Enclosing the natural occupation numbers of triplet MgGe

MgGe has a bond of 2.60 Å, with z pointing from Mg to Ge. Ĥ is the Coulomb Hamiltonian of 6 electrons (38 more are frozen) in 8 orbitals: 10σ² 11σ² 5π² of Hartree–Fock (ROHF) in cc-pVTZ, and the 4 virtual combinations closest to the ANO-RCC-MB space. Its rounded integrals define a finite-basis problem, not the continuum one. Energies are in mEh, with totals counted from E(ROHF) = −2274.977 Eh. The spin-averaged Fock levels are 10σ −553 (81% on Ge), 11σ −271 (63% on Mg), 5π −96 (90% on Ge), 12σ 3 (59% on Mg), 6π 89 (90% on Mg) and 13σ 235 (59% on Mg). Percentages are uncertified weights of orbitals on atoms and, below, of vectors in excitations i → a of the ROHF determinant (only the largest are listed).

ψ is the lowest of 384 ³A₂ states (in C₂v), and n₁ ≥ … ≥ n₈ are the eigenvalues of its spin-summed one-electron density matrix. Given sharp floors L under its energy and β under the next level, bound them from the energies E and occupations of trial states φ: configuration interaction truncated by excitation rank. Bounds are rounded outwards. Widths are taken from the printed bounds; other table entries, intermediate steps and diagnostics use unrounded values.

As an exception, sums of occupations come from their rounded bounds. The margin (±) from Weyl's inequality is rounded up.

The second ³A₂ level (80% 11σ → 12σ), rounded down, is β = 31. A verified Cholesky factorization of Ĥ − β plus a rank-one term proves that only ψ lies below it (this step needs the whole matrix, and is not timed below). A converged Temple bound gives L ≈ −49.4752. By Eckart, the angle between φ and ψ has sin²θ ≤ (E − L)/(β − L). Half of any orbital's occupation is a probability, sin²α, and no measurement separates two states by more than their angle, so α moves by at most θ. By min–max this holds for each n_k.

CISD lies 2.2489 above L, so θ ≤ arcsin √(2.2489/80.475) ≈ 0.1680. Its n₅ = 0.1671 has α = 0.2932, so ψ's lies between 2 sin²(0.2932 − θ) and 2 sin²(0.2932 + θ), in [0.031, 0.397]. Its n₂ = 1.8036 has α = 1.2521, so ψ's lies between 2 sin²(1.2521 − θ) and 2 sin²(1.2521 + θ), in [1.562, 1.955]. Weyl's inequality with the trace distance gives only n₅ = 0.1671 ± 0.335, which does not even prove it positive. The last column divides by the uncertified true n₅ = 0.182.
φ | dimension | ms to find φ | E − L | θ ≤ | true θ (uncertified) | n₂ of φ | of ψ | n₅ of φ | of ψ | width/n₅
ROHF | 1 | <0.1 | 49.5 | 0.902 | 0.41 | 2 | [0.770, 2] | 0 | [0, 1.230] | 6.8
CIS | 15 | 0.4 | 44.7 | 0.842 | 0.36 | 1.9326 | [0.537, 2] | 0.0674 | [0, 1.463] | 8.0
CISD | 85 | 0.9 | 2.25 | 0.168 | 0.056 | 1.8036 | [1.562, 1.955] | 0.1671 | [0.031, 0.397] | 2.0
CISDT | 227 | 4 | 0.744 | 0.0963 | 0.030 | 1.7917 | [1.660, 1.894] | 0.1779 | [0.084, 0.303] | 1.2
CISDTQ | 349 | 9 | 0.0139 | 0.0132 | 0.0033 | 1.7870 | [1.770, 1.803] | 0.1816 | [0.166, 0.198] | 0.18
CISDTQ5 | 383 | 12 | 0.000155 | 0.00139 | 0.00028 | 1.7869 | [1.7852, 1.7887] | 0.1817 | [0.1801, 0.1834] | 0.018

With CISDTQ5's θ ≤ 0.00139:
occupation | φ's natural orbital | in φ | α | in ψ
n₁ | 100% 10σ | 1.9778 | 1.4653 | [1.9772, 1.9784]
n₂ | 100% 11σ | 1.7869 | 1.2383 | [1.7852, 1.7887]
n₃, n₄ | 100% 5π | 0.9906 | 0.7807 | [0.9878, 0.9934]
n₅ | 100% 12σ | 0.1817 | 0.3062 | [0.1801, 0.1834]
n₆, n₇ | 100% 6π | 0.0290 | 0.1208 | [0.0283, 0.0298]
n₈ | 99% 13σ | 0.0142 | 0.0845 | [0.01377, 0.01471]

The weak occupations, from n₅ on, add up to [0.2504, 0.2578], while 6 less the others gives [0.246, 0.262]. Between 0.02 and 1.98, a common rule for choosing active orbitals, lie n₁ to n₇, and provably no others. Lowering L by 0.1 would widen n₅ to [0.143, 0.225], by 1 to [0.075, 0.329] and by 10 to [0, 0.724].

Varying Mg–Ge, with new orbitals, CISDTQ5 gives:
Mg–Ge | E − L | β − L | θ ≤ | n₂ of φ | of ψ | n₅ of φ | of ψ
2.30 Å | 9.54×10⁻⁵ | 81 | 0.00109 | 1.7882 (11σ) | [1.7869, 1.7896] | 0.1874 (12σ) | [0.1860, 0.1887]
2.60 Å | 0.000155 | 80 | 0.00139 | 1.7869 (11σ) | [1.7852, 1.7887] | 0.1817 (12σ) | [0.1801, 0.1834]
3.00 Å | 0.000107 | 82 | 0.00115 | 1.8062 (11σ) | [1.8048, 1.8076] | 0.1450 (12σ) | [0.1438, 0.1463]

So n₅ falls at each step from 2.30 Å to 3.00 Å.